Two electrons in a hard sphere of radius 0.25

In atomic units two electrons have H = −½∇₁² − ½∇₂² + 1/r₁₂, in the continuum ball r < 0.25, with ψ = 0 at its wall. Enclose E, the lowest ¹S level.

Bounds are rounded outwards (lower ones, floors and orbital energies down, and upper ones and Ritz values up). Gaps and differences come from the printed numbers.

Inside the ball 1/r₁₂ ≥ 2, which leaves independent electrons. Their orbitals, bounded by local energies and named as in hydrogen, put floors under the first levels. The last column is an estimate from above, from the largest basis below.
level | orbitals | their energies | floor | Ritz value
1 | 1s 1s | 78.9, 78.9 | 159.8 | 165.0
2 | 2p 2p | 161.5, 161.5 | 325.0 | 330.6
3 | 1s 2s | 78.9, 315.8 | 396.7 | 403.0
4 | 3d 3d | 265.7, 265.7 | 533.4 | 539.0
5 | 2s 2s | 315.8, 315.8 | 633.6 | 639.2
Given a floor ρ under level 2, Temple's inequality is E ≥ ⟨H⟩ − variance/(ρ − ⟨H⟩) for ⟨H⟩ < ρ. Lehmann's method optimizes it, and can use any later floor that exceeds the previous level's Ritz value, as at levels 2, 3, 4 and 5.

Let x₁, x₂ and x₁₂ be the distances in units of the radius. Trial functions are (1 − x₁)(1 − x₂) times a polynomial Q in them.
Q = 1 has, in the unit ball, ⟨−½∇₁²⟩ = 5 and ⟨1/x₁₂⟩ = 25/14. In H these count 32 and 4 times, for both electrons. So ⟨H⟩ ≈ 160.00 + 7.14, and E ≤ 167.2. With variance 2588, Temple subtracts 2588/157.9: E ≥ 150.7, which is weaker than level 1's floor.
Q = −19 − 30(x₁ + x₂) − 4x₁₂ + 31(x₁² + x₂²) − x₁x₂ + x₁₂² has ⟨−½∇₁²⟩ ≈ 4.93745 and ⟨1/x₁₂⟩ ≈ 1.74962. So ⟨H⟩ ≈ 157.998 + 6.998, and E ≤ 165.0. With variance 15.99, Temple subtracts 15.99/160.0: E ≥ 164.8.

All Q up to a given degree, with gaps relative to ⟨1/r₁₂⟩ ≈ 7.01:
degree | functions | level whose floor is used | Lehmann lower | Ritz upper | relative gap | seconds, given the integrals
0 | 1 | 2 | 150 | 167.2 | 2.5 | 0.006
1 | 3 | 2 | 153 | 167.2 | 2.0 | 0.02
2 | 7 | 2 | 164.922 | 164.9957 | 0.011 | 0.01
3 | 13 | 5 | 164.975 | 164.9951 | 0.0029 | 0.02
4 | 22 | 5 | 164.989549 | 164.9895983 | 7.0e-6 | 0.02
5 | 34 | 5 | 164.989556 | 164.9895967 | 5.8e-6 | 0.02
7 | 70 | 5 | 164.98959073 | 164.989591099 | 5.3e-8 | 0.04
9 | 125 | 4 | 164.989591009 | 164.989591081 | 1.0e-8 | 0.05
11 | 203 | 4 | 164.989591061 | 164.989591079 | 2.6e-9 | 0.09
The first of these printed bounds to beat the floor 159.8 is at degree 2.

At degree 5, keeping only some powers of x₁₂, with the best Ritz value standing for E:
powers | functions | Lehmann | Ritz | E − Lehmann | Ritz − E
0 only | 12 | 164.90 | 165.041 | 0.090 | 0.051
0, 2, 4 | 20 | 164.970 | 164.9943 | 0.020 | 0.0047
0, 1 | 21 | 164.9888 | 164.99039 | 7.9e-4 | 8.0e-4

The best function's kinetic energy is 158.0 (uncertified). As the radius varies:
radius | lower | upper
0.15 | 450.487 | 450.488
0.2 | 255.601 | 255.602
0.25 | 164.989 | 164.990
0.3 | 115.547 | 115.548